He₂³⁺ at a bond length of 2 in a spheroidal cavity and in an electric field: a lower bound from the local energy, built term by term

An electron moves around two fixed nuclei on the z axis: A, of charge 2, at z = −1, and B, of charge 2, at z = 1. Its distances are a from A and b from B. An electric field of 2.5 is parallel to z. A hard wall confines it to a + b ≤ 8. E is the ground-state energy. In atomic units, without the constant Coulomb energy between A and B,
  H = −∇²/2 + V, with V = −2/a − 2/b + 5z/2.
A large variational calculation gives E ≈ −7.15635 (computed). The task is to prove a lower bound without a basis set.

The configurations are |a − b| ≤ 2 ≤ a + b ≤ 8. Let c = (a² + b² − 4)/(2ab), the cosine of the angle between the directions to A and B. Also z = (a² − b²)/4. The lowest state is unique and has no nodes, so it is a function of a and b. With Δ = ∇²,
  |∇a|² = 1, |∇b|² = 1, ∇a·∇b = c, Δa = 2/a, Δb = 2/b.

The local energy of φ = exp(−S) is
  W = Hφ/φ = V + ΔS/2 − |∇S|²/2.
For any state ψ of this form, integration by parts gives ⟨ψ|H − W|ψ⟩ = ∫|∇ψ − ψ∇φ/φ|²/2 ≥ 0, so E ≥ inf W (Barta's inequality). Here S must be finite inside the region. It may have cusps, but no kink across a surface, which would add a delta function to W. W is concave in the coefficients of S, so optimizing them is a convex problem with one constraint for each configuration, and only a few constraints are active. Adding a multiple of f to S changes W at the rate Δf/2 − ∇S·∇f. It can raise the best bound by at most its coefficient times the sum of these rates, weighted by the active constraints' Lagrange multipliers. Limits are for ε → 0⁺. Where W diverges, the constraint is that its leading coefficient is not negative, and the rates are those of that coefficient. The rates use the printed coefficients. Multipliers and optimized values are only computed. The multipliers add up to 1, apart from those where W diverges, and negligible ones are left out. “Proved” means that W ≥ the bound, with its denominators cleared, was verified rigorously for all configurations by Bernstein subdivision. Proved bounds are rounded down, and the gaps and their percentages come from the bounds and E as printed.

Start with S = αa + βb + γ ln(8 − a − b), for which
  W = (α − 2)/a + (β − 2)/b + 5z/2 − γ/(a(8 − a − b)) − γ/(b(8 − a − b)) − γ/(8 − a − b)² − γc/(8 − a − b)² − (α − γ/(8 − a − b))²/2 − (β − γ/(8 − a − b))²/2 − c(α − γ/(8 − a − b))(β − γ/(8 − a − b)).
With γ = −0.01, β = 2 and α = 2, E ≥ −17.7 is proved, which leaves a gap of 11 to the computed E.
At the optimum, the active constraints are:
  (1) a = 2.86, b = 4.86 (on the axis, on the side of A): multiplier 1
  (2) a = 2 + ε, b = ε (at B): εW → β − γ/6 − 2, multiplier 3.9
  (3) a = ε, b = 2 + ε (at A): εW → α − γ/6 − 2, multiplier 3.7
Constraint (1) lies on a = b − 2, where
  W = (β − 2)/b − 5(b − 1)/2 − γ/(2b(5 − b)) − γ/(2(5 − b)(b − 2)) − γ/(2(5 − b)²) + (α − 2)/(b − 2) − (α + β − γ/(5 − b))²/2.

Each new term comes from a scan of simple ones, with constants sized from the variational wave function. Every candidate in turn is added, with all the coefficients roughly optimized, and one is picked by how much of the gap it closes, with a penalty for a long Δf. The other candidates shown are sampled afterwards, favouring those that gain, but leaving out any that beat it or nearly tie. Pairs of the candidates shown are tried too, though some may be skipped. A pair is kept only if it looks clearly better than those tried that include the term picked and have no tiny coefficient. The search also tries dropping a term that it added earlier, or changing any constant in it. These tries are reported only when they are adopted.

Round 1. About 45 candidates are tried for a term δf, including these:
  f = ln(a² + b²), Δf = 4(4 + a² + b²)/(a² + b²)².
  f = (a − b)⁶, Δf = 12(a − b)⁵/a − 12(a − b)⁵/b + 60(1 − c)(a − b)⁴.
  f = ln(5 + a), Δf = 2/(a(5 + a)) − 1/(5 + a)².
  f = (a + b)², Δf = 12 + 4a/b + 4b/a + 4c.
  f = ln(50 + b²), Δf = 6/(50 + b²) − 4b²/(50 + b²)².
  f = (a − b)³, Δf = −6a²/b + 30a + 6b²/a − 30b − 12ac + 12bc.
  f = (a − b)²/(3 + (a − b)²), Δf = 6(12 − 21a² + 42ab − 21b² + a⁴ − 4a³b + 6a²b² − 4ab³ + b⁴)/(ab(3 + a² − 2ab + b²)³).
With all the coefficients optimized again:
  f | rates at (1), (2), (3) | weighted sum | best δ | bound
  ln(a² + b²) | −1.9, 0, 0 | −1.9 | −3.4 | −12.3
  (a − b)⁶ | −28, −190, −190 | −1500 | −0.0097 | −10.9
  ln(5 + a) | −0.48, 0, 0.2 | 0.26 | 35 | −11.8
  (a + b)² | −110, 4, 4 | −80 | −0.14 | −11.2
  ln(50 + b²) | −0.51, 0, 0 | −0.51 | −44 | −8.2
  (a − b)³ | 1.7, −12, 12 | −0.7 | no gain (meaning under about 1% of what is left to gain)
  (a − b)²/(3 + (a − b)²) | −0.035, −0.24, −0.24 | −1.9 | −5.1 | −10.7
Keep ln(50 + b²), so that S = αa + βb + γ ln(8 − a − b) + δ ln(50 + b²).
With δ = −44, γ = −1, β = 2 and α = 2.3, E ≥ −8.27 is proved, which leaves a gap of 1.1.
At the optimum, the active constraints are:
  (1) a = 2.22, b = 4.22 (on the axis, on the side of A): multiplier 0.96
  (2) a = 2.16, b = 0.16 (on the axis, on the side of B): multiplier 0.04
  (3) a = 5 − ε, b = 3 − ε (at the wall, on the axis, on the side of B): ε²W → −γ²/2 − γ/2, multiplier 1.7
Constraint (2) lies on a = 2 + b, where
  W = (β − 2)/b + 5(1 + b)/2 + (α − 2)/(2 + b) − γ/(2(2 + b)(3 − b)) − γ/(2b(3 − b)) − γ/(2(3 − b)²) + 3δ/(50 + b²) − 2δb²/(50 + b²)² − (α + β − γ/(3 − b) + 2δb/(50 + b²))²/2.

Round 2. About 35 candidates are tried for a term ηf, including these:
  f = ab/(2 + a + b), Δf = −2(4 − 3a² + 2ab − 3b² − a³ − b³)/(ab(2 + a + b)²).
  f = ab/(20 + a + b), Δf = 2a/(b(20 + a + b)) + 2b/(a(20 + a + b)) + 2c/(20 + a + b) − 2a(2 + c)/(20 + a + b)² − 2b(2 + c)/(20 + a + b)² + 4ab(1 + c)/(20 + a + b)³.
  f = (a + b)².
  f = ln(10 − a − b), Δf = −2/(a(10 − a − b)) − 2/(b(10 − a − b)) − 2(1 + c)/(10 − a − b)².
  f = 1/(a² + b²), Δf = −4(8 − a² − b²)/(a² + b²)³.
  f = (a − b)⁶.
One more from the sample is left out, because its weighted sum of rates is unreliable.
With all the coefficients optimized again:
  f | rates at (1), (2), (3) | weighted sum | best η | bound
  ab/(2 + a + b) | 0.14, 0.83, 0 | 0.17 | 0.83 | −8.19
  ab/(20 + a + b) | 0.081, 0.19, 0 | 0.085 | 12 | −8.03
  (a + b)² | 10, −5.4, 0 | 9.4 | 0.084 | −7.97
  ln(10 − a − b) | −0.29, 0.23, 0 | −0.27 | −5.3 | −7.65
  1/(a² + b²) | 0.0051, 0.86, 0 | 0.039 | 0.67 | −8.21
  (a − b)⁶ | −41, −1100, 0 | −83 | −0.0038 | −8.08
Keep ln(10 − a − b), so that S = αa + βb + γ ln(8 − a − b) + δ ln(50 + b²) + η ln(10 − a − b).
With η = −5.3, δ = −60, γ = −0.79, β = 2.63 and α = 1.38, E ≥ −7.67 is proved, which leaves a gap of 0.51.
At the optimum, the active constraints are:
  (1) a = 2.22, b = 4.22 (on the axis, on the side of A): multiplier 0.746
  (2) a = 0.15, b = 1.85 (between A and B, on the side of A): multiplier 0.15
  (3) a = 2.34, b = 0.34 (on the axis, on the side of B): multiplier 0.08
  (4) a = 2.75, b = 4.75 (on the axis, on the side of A): multiplier 0.02
  (5) a = 4.93, b = 2.93 (on the axis, on the side of B): multiplier 0.004
Constraint (2) lies on a = 1 + 0.5ℓ, b = 1 − 0.5ℓ for some ℓ, where
  W = 5ℓ/4 + (24α − 4γ − 3η − 48)/(12(2 + ℓ)) + (24β − 4γ − 3η − 48)/(12(2 − ℓ)) + 12δ/(204 − 4ℓ + ℓ²) − 8δ(2 − ℓ)²/(204 − 4ℓ + ℓ²)² − (α − β − 4δ(2 − ℓ)/(204 − 4ℓ + ℓ²))²/2.

Round 3. About 25 candidates are tried for a term ζf, including these:
  f = a/(a + b), Δf = 2/(a(a + b)) − 2(2 + c)/(a + b)² − 2a/(b(a + b)²) + 4a(1 + c)/(a + b)³.
  f = (a − b)³.
  f = a², Δf = 6.
  f = a²/(5 + a²), Δf = 6/(5 + a²) − 14a²/(5 + a²)² + 8a⁴/(5 + a²)³.
  f = ln(2 + a²), Δf = 6/(2 + a²) − 4a²/(2 + a²)².
With all the coefficients optimized again:
  f | rates at (1), (2), (3), (4), (5) | weighted sum | best ζ | bound
  a/(a + b) | −0.0075, 1.6, 0.65, −0.12, 0.45 | 0.29 | 1.1 | −7.53
  (a − b)³ | 2.6, −18, −30, 1.8, −1.7 | −3.1 | −0.057 | −7.55
  a² | 0.64, 2.1, −20, −17, −140 | −1.7 | −0.10 | −7.58
  a²/(5 + a²) | −0.068, 0.42, −1.0, −0.60, −0.82 | −0.083 | −2.7 | −7.55
  ln(2 + a²) | −0.11, 1.0, −2.9, −1.9, −5.3 | −0.22 | −0.93 | −7.56
Keep a/(a + b), so that S = αa + βb + γ ln(8 − a − b) + δ ln(50 + b²) + η ln(10 − a − b) + ζa/(a + b).
With ζ = 1, η = −7, δ = −68, γ = −0.7, β = 2.93 and α = 0.99, E ≥ −7.55 is proved, which leaves a gap of 0.39.

So far, S = 0.99a + 2.93b − 0.7 ln(8 − a − b) − 68 ln(50 + b²) − 7 ln(10 − a − b) + a/(a + b)
gives E ≥ −7.55. The gap is 3.7% of the first one. Optimized, all the terms give −7.53, and leaving out one that was added earlier would give:
  without ln(50 + b²): −10.6
  without ln(10 − a − b): −8.22

The search went further. Those steps are left out, as each gained little or was not proved, but they did lead to a better bound. The best one proved is E ≥ −7.48, which leaves a gap of 0.32, and comes from
  S = −0.5a + 3.5b − 0.7 ln(8 − a − b) − 77 ln(50 + b²) − 8 ln(10 − a − b) + 3a/(a + b) + 7a²/(10 + a²).